Casimir inequalities for the spin-(½, 3/2) Heisenberg cross-coupled ladder

Each cell n ∈ ℤ has spins aₙ and bₙ of lengths ½ and 3/2 (ħ = 1), and

H = Σₙ [2 (aₙ·aₙ₊₁ + bₙ·bₙ₊₁) + aₙ·bₙ + 4 (aₙ·bₙ₊₁ + bₙ·aₙ₊₁)].

Bound the ground-state energy per cell, e, in exact rationals by adding angular momenta.

Bounds and percentage ranges are rounded outwards (lower ends down, upper ends up), but a fraction's decimal after ≈ is rounded to the nearest. The gap and percentages come from the printed bounds.

Averaged over n, let x = ⟨aₙ·aₙ₊₁⟩, y = ⟨bₙ·bₙ₊₁⟩, z = ⟨aₙ·bₙ⟩ and u = ⟨aₙ·bₙ₊₁ + bₙ·aₙ₊₁⟩/2, so that e = 2x + 2y + z + 8u. A block here is two groups of spins, with one coupling inside each and one between them. The pairs in a group of total length A add up to [A(A + 1) − Σs(s + 1)]/2, and groups of lengths A ≥ B have a scalar product in [−B(A + 1), AB]. A block's lowest level, averaged over its images under the lattice's symmetries, is a linear inequality on the means, and a linear program combines these.

Single bonds give x ≥ −3/4, y ≥ −15/4, z ≥ −5/4 and u ≥ −5/4, so e ≥ −3/2 − 15/2 − 5/4 − 10 = −81/4 = −20.25.

Blocks of three spins:
- With a₁ + b₁ of length 1 or 2, 4 a₂·(a₁ + b₁) + a₁·b₁ is at least −4 − 5/4 = −21/4 or −6 + 3/4 = −21/4, so 4x + z + 4u ≥ −21/4 (the last optimum had −37/4).
- b₂·(b₁ + b₃) ≥ −3/2×(3 + 1), so y ≥ −3 (was −15/4).
- (b₁ + a₂ + b₂)² ≥ 3/4 (spin ½ or more) puts its three pairs' sum at or above (3/4 − 2×15/4 − 3/4)/2, so y + z + u ≥ −15/4 (was −25/4).
- a₂·(b₁ + b₃) ≥ −½×(3 + 1), so u ≥ −1 (was −5/4).
Then e = (1/2)(4x + z + 4u) + (3/2)y + (1/2)(y + z + u) + (11/2)u ≥ −21/8 − 9/2 − 15/8 − 11/2 = −29/2 = −14.5. An optimal point is x = −3/8, y = −3, z = 1/4, u = −1.

Blocks of four spins:
- a₂·(b₁ + a₃ + b₃) ≥ −½×(7/2 + 1), so x + 2u ≥ −9/4 (was −19/8).
- With a₂ + b₂ of length 1 or 2, (b₁ + b₃)·(a₂ + b₂) + 2 a₂·b₂ is at least −4 − 5/2 = −13/2 or −8 + 3/2 = −13/2, so y + z + u ≥ −13/4 (was −15/4).
- b₂·(b₁ + a₃ + b₃) ≥ −3/2×(7/2 + 1), so 2y + u ≥ −27/4 (was −7).
Then e = 2(x + 2u) + (y + z + u) + (1/2)(2y + u) + (5/2)u ≥ −9/2 − 13/4 − 27/8 − 5/2 = −109/8 = −13.625. An optimal point is x = −1/4, y = −23/8, z = 5/8, u = −1.

Blocks of five spins:
- With a₂ + b₂ of length 1 or 2, 4 (a₂ + b₂)·(b₁ + a₃ + b₃) + 9 a₂·b₂ is at least −18 − 45/4 = −117/4 or −36 + 27/4 = −117/4, so 4x + 8y + 9z + 12u ≥ −117/4 (was −243/8).
- b₂·(a₁ + b₁ + a₃ + b₃) ≥ −3/2×(4 + 1), so y + u ≥ −15/4 (was −31/8).
Then e = (1/9)(4x + 8y + 9z + 12u) + (14/9)(x + 2u) + (10/9)(y + u) + (22/9)u ≥ −13/4 − 7/2 − 25/6 − 22/9 = −481/36 ≈ −13.3611. An optimal point is x = −1/4, y = −11/4, z = 23/36, u = −1.

Blocks of six spins:
- With a₂ + b₂ of length 1 or 2, 2 (a₂ + b₂)·(a₁ + b₁ + a₃ + b₃) + 5 a₂·b₂ is at least −10 − 25/4 = −65/4 or −20 + 15/4 = −65/4, so 4x + 4y + 5z + 8u ≥ −65/4 (was −605/36).
Then e = (1/5)(4x + 4y + 5z + 8u) + (6/5)(x + 2u) + (6/5)(y + u) + (14/5)u ≥ −13/4 − 27/10 − 9/2 − 14/5 = −53/4 = −13.25. An optimal point is x = −1/4, y = −11/4, z = 3/4, u = −1.

All two-group blocks of up to six among seven consecutive spins (ordered a₁, b₁, a₂, …), with 10 unknowns, stay at −53/4.

From above, take products of blocks in which two groups at full length are coupled to their least total spin. The projection theorem gives the moments, and a bond between blocks has their product. Periods of 1, 2, 3 and 4 cells were searched.
- Single spins, repeated every two cells: point a₁, b₁ up and a₂, b₂ down. Then x = −1/4, y = −9/4, z = 3/4 and u = −3/4, so e ≤ −41/4 = −10.25.
- Pairs: nothing lower was found.
- Up to four spins, repeated every four cells: couple b₂ + b₄ (spin 3) with a₃ to total spin 5/2, pointing down, so that, for example, ⟨b₂·a₃⟩ = −1, ⟨bᶻ₂⟩ = −10/7 and ⟨aᶻ₃⟩ = 5/14; likewise b₃ + b₅ with a₄, pointing up; point a₁ up and a₂ down. Then x = (−1/4 − 2×5/28 − 25/196)/4 = −9/49, y = −100/49, z = (2×5/7 + 2×25/49)/4 = 30/49 and u = (−4×5/7 − 4×1)/8 = −6/7, so e ≤ −524/49 ≈ −10.6939.

Numerically, weighted clusters of 9 spins certify e ≥ −13.032 (0.9 s for the best cluster tried), and a matrix-product state of bond dimension 32 certifies e ≤ −12.476 (1 s). The gap between the rational bounds −53/4 and −524/49 is 2.556, about 20% of |e| ≈ 12.476. By the numerical bounds, the rational lower bound's own error is 8 to 31% of that gap.

The matrix-product state has x = −0.236, y = −2.580, z = 0.725 and u = −0.946 (uncertified). Its excess over −53/4, which includes its own error, is the sum of each inequality's slack times its multiplier:

inequality | slack | multiplier | product
4x + 4y + 5z + 8u ≥ −65/4 | 1.043 | 1/5 | 0.209
x + 2u ≥ −9/4 | 0.122 | 6/5 | 0.146
y + u ≥ −15/4 | 0.224 | 6/5 | 0.269
u ≥ −1 | 0.054 | 14/5 | 0.151

These products, from the rounded means, add up to 0.775.

With coupling J on the u bonds, e = 2x + 2y + z + 2Ju. Other blocks then matter too:
- a₂·(a₁ + a₃) ≥ −½×(1 + 1), so x ≥ −1/2.
- a₂·(a₁ + b₂ + a₃) ≥ −½×(5/2 + 1), so 2x + z ≥ −7/4.
- a₂·(a₁ + b₁ + a₃ + b₃) ≥ −½×(4 + 1), so x + u ≥ −5/4.
- a₂·(a₁ + b₁ + a₃) ≥ −½×(5/2 + 1), so 2x + u ≥ −7/4.

J | optimal x, y, z, u | e ≥
0 to 1/2 | −1/2, −3, −3/4, 1/2 | −31/4 + J
1/2 to 4/5 | −1/2, −3, 1/12, −1/3 | −83/12 − (2/3)J
4/5 to 2 | −1/2, −3, 3/4, −3/4 | −25/4 − (3/2)J
2 to 8 | −1/4, −11/4, 3/4, −1 | −21/4 − 2J